Proving Temple's hypothesis for ¹Σ⁺, ³Σ⁺, ³Π and ¹Π in BH⁴⁺ at R = 0.5 bohr

Two electrons move in the continuum around fixed nuclei: B and H are a distance R apart, where R = 0.5. In atomic units Ĥ = h₁ + h₂ + 1/r₁₂, with h = −∇²/2 − 5/r_B − 1/r_H. Energies omit the nuclear repulsion, 5/0.5 = 10. The point group is C∞v, of whose rotations about the z axis only multiples of 45° are used to sort the states. In each of the sectors ¹Σ⁺ (totally symmetric), ³Σ⁺, ³Π (transforming like x) and ¹Π, the levels are E₀ ≤ E₁ ≤ …, with each multiplet counted once. How much repulsion must a bound on E₁ keep for Temple's inequality to bound E₀?

Bounds are rounded outwards (lower ones and ρ down, upper ones up). Gaps and widths come from the printed numbers, and the gaps are rounded up.

For a normalized ψ of K symmetrized correlated Gaussians, λ = ⟨Ĥ⟩ is an upper bound and r = (Ĥ − λ)ψ is the residual. If λ < ρ ≤ E₁, then (Ĥ − E₀)(Ĥ − ρ) ≥ 0, which gives Temple's E₀ ≥ λ − ‖r‖²/(ρ − λ). Even with half its kinetic energy, h is certified to stay above −28. So with T the electrons' kinetic energy and any s > 0, Ĥ + c ≥ (T + s)/2 for c = 56 + s/2. Dividing the product by Ĥ + c discounts the residual's short wavelengths, and gives the weighted bound E₀ ≥ λ − μ(ρ + c)/(ρ − λ) for a certified μ ≥ 2⟨r|(T + s)⁻¹|r⟩. Both norms are rounded up far enough to cover the rounding of λ.

The states of h below −0.95 are counted by the eigenvalues above 1 of its Birman–Schwinger kernel. Expanding that in 1300 Sturmians, with a bound on the rest, shows that eigenvalue number 31 is at most 0.883, so there are only 30: 10×σ + 6×π + 3×δ + φ. Gaussian orbitals |i⟩ approximate those, and 5×σ + 3×π + δ more, marked °, allow for correlation. Bounds on their residuals prove h ≥ Σ eᵢ|i⟩⟨i| − 0.95(1 − P), where P projects on all 43. These are the main ones used below, with their radius about the centre of charge, their mean inverse distance from each kind of centre (which shows where they sit) and their e:

orbital | √⟨r²⟩ | ⟨1/r_B⟩ | ⟨1/r_H⟩ | e
1σ | 0.347 | 5.02 | 2.05 | −14.500
2σ | 0.876 | 1.58 | 2.04 | −4.884
1π | 0.968 | 1.39 | 1.20 | −4.258
3σ | 1.19 | 1.34 | 0.90 | −3.988
4σ | 2.2 | 0.68 | 0.79 | −2.096
2π | 1.9 | 0.67 | 0.68 | −2.013
3π | 2.3 | 0.64 | 0.58 | −1.929
6σ | 2.6 | 0.62 | 0.48 | −1.842
4π | 3.7 | 0.38 | 0.38 | −1.130
10σ | 4.5 | 0.35 | 0.29 | −1.057
11σ° | 2.2 | 1.07 | 1.59 | −0.233
7π° | 2.3 | 1.03 | 0.87 | −0.224
12σ° | 2.2 | 1.25 | 0.87 | −0.074
8π° | 1.3 | 1.61 | 1.63 | 0.438
14σ° | 0.60 | 3.72 | 2.29 | 8.193
15σ° | 0.52 | 8.71 | 1.94 | 12.037

Without repulsion a configuration has its bare energy, the sum of its e. A state with an electron outside P is only known to lie above −14.500 − 0.95 = −15.450, a ceiling on every bound from these orbitals. Bazley's projection restores part of the repulsion: by Cauchy–Schwarz, 1/r₁₂ is at least the operator that is (Q r₁₂ Q)⁻¹ on a set Q of configurations and 0 elsewhere, so that replacement lowers every level. A bound is set either by an eigenvalue of the matrix inside Q or by something left outside. Q starts from the lowest two configurations. Each later step adds the lowest one outside if that holds the bound down, and otherwise the one that gains most at that step. The first few give a certificate: with their bare energies D on a diagonal and a rounded matrix M ≥ Q r₁₂ Q, completing squares in D + M⁻¹ − x leaves as many negative ones as there are eigenvalues below x. That is done with the exact M⁻¹ and shown rounded, without terms under 0.0005, and rounding M and x can leave it a little below the table's row for the same configurations. The conclusions use each table's last row, and not these short certificates. Each table also shows how far below λ the two bounds on E₀ fall with that ρ, rounded up.

¹Σ⁺ has 15·16/2 (σ⊗σ) + 9·10/2 (π⊗π) + 4·5/2 (δ⊗δ) + 1·2/2 (φ⊗φ) = 176 configurations. With K = 128 (7.6 s), λ = −26.0026894, ‖r‖² = 3.12, s = 20, c = 66 and μ = 3.07×10⁻⁶.

added to Q | its bare energy | ρ set by | ρ | ρ − λ | Temple gap | weighted gap
nothing |  | 1σ 2σ | −19.384 | 6.6186894 | 0.472 | 0.0000217
(1σ)² | −14.500 − 14.500 = −29.000 | 1σ 2σ | −19.384 | 6.6186894 | 0.472 | 0.0000217
1σ 2σ | −14.500 − 4.884 = −19.384 | 1σ 3σ | −18.488 | 7.5146894 | 0.416 | 0.0000195
1σ 3σ | −14.500 − 3.988 = −18.488 | Q's matrix | −18.186 | 7.8166894 | 0.400 | 0.0000188
1σ 4σ | −14.500 − 2.096 = −16.596 | Q's matrix | −18.146 | 7.8566894 | 0.398 | 0.0000187
1σ 11σ° | −14.500 − 0.233 = −14.733 | Q's matrix | −18.115 | 7.8876894 | 0.396 | 0.0000187
1σ 14σ° | −14.500 + 8.193 = −6.307 | Q's matrix | −18.083 | 7.9196894 | 0.394 | 0.0000186
all 176 |  | Q's matrix | −17.951 | 8.0516894 | 0.388 | 0.0000184

Dropping the repulsion already gives ρ > λ. For the first three, with x = −18.188:

rows of M | rows of M⁻¹, to four decimals | diagonal of D + M⁻¹ − x
0.433  −0.066  −0.114 | 2.3965  0.1669  0.2338 | −8.4155
−0.066  0.847  0.072 | 0.1669  1.1988  −0.0602 | 0.0028
−0.114  0.072  1.117 | 0.2338  −0.0602  0.9230 | 0.6230

The quadratic form is about −8.416(v₁ − 0.020v₂ − 0.028v₃)² + 0.629(v₃ − 0.088v₂)² + 0.0012v₂². Outside Q nothing is below 1σ 4σ at −16.596, so E₁ ≥ −18.188, against the table's −18.186.

³Σ⁺ has 15·14/2 (σ⊗σ) + 9·8/2 (π⊗π) + 4·3/2 (δ⊗δ) = 147 configurations. With K = 256 (21 s), λ = −18.146427, ‖r‖² = 2.59, s = 20, c = 66 and μ = 1.26×10⁻⁵.

added to Q | its bare energy | ρ set by | ρ | ρ − λ | Temple gap | weighted gap
nothing |  | 1σ 3σ | −18.488 | −0.341573 | no bound | no bound
1σ 2σ | −14.500 − 4.884 = −19.384 | Q's matrix | −18.298 | −0.151573 | no bound | no bound
1σ 3σ | −14.500 − 3.988 = −18.488 | Q's matrix | −17.605 | 0.541427 | 4.79 | 0.001127
1σ 6σ | −14.500 − 1.842 = −16.342 | Q's matrix | −17.580 | 0.566427 | 4.58 | 0.001078
1σ 12σ° | −14.500 − 0.074 = −14.574 | Q's matrix | −17.561 | 0.585427 | 4.43 | 0.001043
1σ 10σ | −14.500 − 1.057 = −15.557 | Q's matrix | −17.543 | 0.603427 | 4.30 | 0.001012
1σ 15σ° | −14.500 + 12.037 = −2.463 | Q's matrix | −17.535 | 0.611427 | 4.24 | 0.000999
all 147 |  | Q's matrix | −17.498 | 0.648427 | 4.00 | 0.000943

In this order it takes two configurations to lift ρ above λ. For the first three, with x = −17.581:

rows of M | rows of M⁻¹, to four decimals | diagonal of D + M⁻¹ − x
0.921  −0.056  −0.008 | 1.0893  0.0565  0.0111 | −0.7137
−0.056  1.142  −0.320 | 0.0565  0.9123  0.1210 | 0.0053
−0.008  −0.320  2.416 | 0.0111  0.1210  0.4300 | 1.6690

The quadratic form is about 1.669(v₃ + 0.007v₁ + 0.073v₂)² − 0.714(v₁ − 0.078v₂)² + 0.0009v₂². Outside Q nothing is below 1σ 4σ at −16.596, so E₁ ≥ −17.581, against the table's −17.580.

³Π has 15·9 (σ⊗π) + 9·4 (π⊗δ) + 4·1 (δ⊗φ) = 175 configurations. With K = 256 (39 s), λ = −17.582492, ‖r‖² = 2.71, s = 20, c = 66 and μ = 9.85×10⁻⁶. This ψ also reaches ³Φ, which Bazley's bound puts above −15.450.

added to Q | its bare energy | ρ set by | ρ | ρ − λ | Temple gap | weighted gap
nothing |  | 1σ 2π | −16.513 | 1.069492 | 2.54 | 0.000456
1σ 1π | −14.500 − 4.258 = −18.758 | 1σ 2π | −16.513 | 1.069492 | 2.54 | 0.000456
1σ 2π | −14.500 − 2.013 = −16.513 | 1σ 3π | −16.429 | 1.153492 | 2.35 | 0.000424
1σ 3π | −14.500 − 1.929 = −16.429 | Q's matrix | −15.958 | 1.624492 | 1.67 | 0.000304
1σ 4π | −14.500 − 1.130 = −15.630 | Q's matrix | −15.950 | 1.632492 | 1.67 | 0.000302
1σ 7π° | −14.500 − 0.224 = −14.724 | Q's matrix | −15.935 | 1.647492 | 1.65 | 0.000300
1σ 8π° | −14.500 + 0.438 = −14.062 | Q's matrix | −15.930 | 1.652492 | 1.64 | 0.000299
all 175 |  | Q's matrix | −15.911 | 1.671492 | 1.63 | 0.000296

Dropping the repulsion already gives ρ > λ. For the first three, with x = −15.958:

rows of M | rows of M⁻¹, to four decimals | diagonal of D + M⁻¹ − x
0.972  −0.063  −0.277 | 1.0693  0.0326  0.1348 | −1.7307
−0.063  1.781  0.069 | 0.0326  0.5632  −0.0137 | 0.0082
−0.277  0.069  2.181 | 0.1348  −0.0137  0.4761 | 0.0051

The quadratic form is about −1.731(v₁ − 0.019v₂ − 0.078v₃)² + 0.0156(v₃ − 0.716v₂)² + 0.0008v₂². Outside Q nothing is below 1σ 4π at −15.630, so E₁ ≥ −15.958.

¹Π has 15·9 (σ⊗π) + 9·4 (π⊗δ) + 4·1 (δ⊗φ) = 175 configurations. With K = 128 (5.6 s), λ = −17.44340, ‖r‖² = 5.71, s = 20, c = 66 and μ = 0.000133. This ψ also reaches ¹Φ, which Bazley's bound puts above −15.450.

added to Q | its bare energy | ρ set by | ρ | ρ − λ | Temple gap | weighted gap
nothing |  | 1σ 2π | −16.513 | 0.93040 | 6.14 | 0.00708
1σ 1π | −14.500 − 4.258 = −18.758 | 1σ 2π | −16.513 | 0.93040 | 6.14 | 0.00708
1σ 2π | −14.500 − 2.013 = −16.513 | 1σ 3π | −16.429 | 1.01440 | 5.63 | 0.00650
1σ 3π | −14.500 − 1.929 = −16.429 | Q's matrix | −15.952 | 1.49140 | 3.83 | 0.00447
1σ 4π | −14.500 − 1.130 = −15.630 | Q's matrix | −15.939 | 1.50440 | 3.80 | 0.00443
1σ 7π° | −14.500 − 0.224 = −14.724 | Q's matrix | −15.931 | 1.51240 | 3.78 | 0.00441
1σ 8π° | −14.500 + 0.438 = −14.062 | Q's matrix | −15.915 | 1.52840 | 3.74 | 0.00436
all 175 |  | Q's matrix | −15.907 | 1.53640 | 3.72 | 0.00434

Dropping the repulsion already gives ρ > λ. For the first three, with x = −15.952:

rows of M | rows of M⁻¹, to four decimals | diagonal of D + M⁻¹ − x
0.910  −0.069  −0.303 | 1.1552  0.0388  0.1601 | −1.6508
−0.069  1.780  0.066 | 0.0388  0.5637  −0.0117 | 0.0027
−0.303  0.066  2.170 | 0.1601  −0.0117  0.4835 | 0.0065

The quadratic form is about −1.651(v₁ − 0.024v₂ − 0.097v₃)² + 0.0221(v₃ − 0.360v₂)² + 0.0008v₂². Outside Q nothing is below 1σ 4π at −15.630, so E₁ ≥ −15.952.

Below, E₀ is enclosed by λ and the smallest gap. Separate Ritz calculations bound E₁ from above. The width of E₀'s enclosure is given relative to the ionization energy (the ion's ground energy, from a separate trial function, less this level's upper bound: −14.499 + 26.002 = 11.503 for ¹Σ⁺, −14.499 + 18.146 = 3.647 for ³Σ⁺, −14.499 + 17.582 = 3.083 for ³Π, −14.499 + 17.443 = 2.944 for ¹Π).

sector | leading configurations of E₀ → E₁ (uncertified) | E₀ | width | E₁ | E₁ − E₀
¹Σ⁺ | (1σ)² (99%) → 1σ 2σ (95%) | [−26.0027078, −26.0026894] | 0.00016% | [−17.951, −17.901] | [8.051, 8.102]
³Σ⁺ | 1σ 2σ (97%) → 1σ 3σ (97%) | [−18.147370, −18.146427] | 0.026% | [−17.498, −17.490] | [0.648, 0.658]
³Π | 1σ 1π (97%) → 1σ 2π (89%) | [−17.582788, −17.582492] | 0.0096% | [−15.911, −15.892] | [1.671, 1.691]
¹Π | 1σ 1π (95%) → 1σ 2π (93%) | [−17.44774, −17.44340] | 0.15% | [−15.907, −15.887] | [1.536, 1.561]

The second Ritz value of ψ's Gaussians, −17.627 in ¹Σ⁺, −15.864 in ³Π and −15.784 in ¹Π, is above E₁ and would be a false ρ. The lowest triplet is ³Σ⁺, as the same methods give ³Π ≥ −17.582788, ³Δ ≥ −15.884 and at least −15.450 in every other sector.